Two electrons in a triple well, in one dimension

Two electrons (ħ = m = 1) move in the continuum on the whole line, in the potential v(x) = −4 exp(−(x + 2)²/0.5625) − 3 exp(−x²/0.5625) − 3 exp(−(x − 2)²/0.5625). They have the softened Coulomb repulsion w(r) = 0.5/√(r² + 1). E is the lowest singlet, and E′ the lowest triplet.

Bounds, including those on v, orbital energies and Onsager's cost, are rounded outwards (lower ones down, upper ones up). Gaps and the percentage recovered come from the printed numbers.

Cutting the line at ±6 with Neumann conditions can only lower E, and v ≥ −0.001 outside. With one or two electrons out there, their repulsion dropped and the rest bounded as below, the energy is at least −2.521 − 0.001 = −2.522 or −2 × 0.001 = −0.002. So a lower bound for |x| < 6 holds on the whole line, up to −2.522.

Inside the cuts, orbitals 1 to 3 have energies of at least −2.521, −1.923, −1.542. Dropping w gives E ≥ −2 × 2.521 = −5.042.

Onsager: w is positive definite, so the two electrons with countercharges 1.5, 0.4 and 0.1 at −2, 0 and 2 have energy ≥ 0, self-terms included. In place of their repulsion, v gains 1.5w(|x + 2|) + 0.4w(|x|) + 0.1w(|x − 2|), at a cost of ½(2 + 1.5² + 0.4² + 0.1²)w(0) + 0.64w(2) + 0.15w(4) ≤ 1.267. The new levels inside the cuts give E ≥ −2 × 1.746 − 1.267 = −4.759, recovering 69% of w's effect (about 0.411).

A preliminary trial state gives E ≤ −4.63. Bazley's inequality w ≥ P[P(w + c)⁻¹P]⁻¹P − c holds for any projection P and shift c > 0. If P keeps the orbital products with energy under the cutoff −4.63 + c, all others stay at or above −4.63, and a finite matrix gives the bound. For the orbitals (1,1) alone, ⟨w⟩ ≈ 0.417 would become 1/1.101 − 0.5 ≈ 0.408 at c = 0.5. The cutoff −4.13 keeps (1,1) and (1,2), where 1/(w + 0.5) ≈ [[1.101, −0.070], [−0.070, 1.438]]. From unrounded entries and orbital energies, H becomes [[−4.6292, 0.0444], [0.0444, −4.2449]], which gives −4.635. The final trial state's main configurations in the first eight orbitals have these uncertified weights.
orbitals | energy | in that matrix's lowest state | in the final trial state
(1,1) | −2 × 2.521 = −5.042 | 0.9872 | 0.9855
(1,2) | −2.521 − 1.923 = −4.444 | 0.0128 | 0.0132
(1,3) | −2.521 − 1.542 = −4.063 | left out | 0.0006
(2,2) | −2 × 1.923 = −3.846 | left out | 0.0003
all others | – | under 0.0005 | 0.0004

Rayleigh–Ritz with walls at ±6 gives upper bounds, and gaps are relative to w's effect, 0.411.
c | cutoff | Neumann states | lower | upper | gap | time
0.5 | −4.13 | 2 | −4.6343 | −4.6287 | 1.4% | 40 ms
2 | −2.63 | 7 | −4.6313 | −4.6300 | 0.32% | 40 ms
5 | 0.37 | 35 | −4.63078 | −4.63060 | 0.044% | 40 ms
10 | 5.37 | 100 | −4.630742 | −4.630727 | 0.0036% | 40 ms
So −4.630742 ≤ E ≤ −4.630727. The trial state has ⟨w⟩ ≈ 0.400 and largest natural occupations 1.998, 0.002, under 0.001, under 0.001, with 1.76, 0.23 and 0.01 electrons nearest to x = −2, 0 and 2.

The same method encloses the other state.
state | bound without w (inside the cuts) | main orbitals and weight | lower | upper | minus E
lowest triplet | −4.444 | (1,2), 98% | −4.268905 | −4.268891 | [0.361822, 0.361851]

Other repulsions give:
w | E | E′ − E
0.05/√(r² + 1) | [−4.99871, −4.99870] | [0.57413, 0.57415]
0.125/√(r² + 1) | [−4.93646, −4.93645] | [0.53872, 0.53874]
0.25/√(r² + 1) | [−4.83341, −4.83340] | [0.47957, 0.47960]
0.75/√(r² + 1) | [−4.43524, −4.43522] | [0.24776, 0.24779]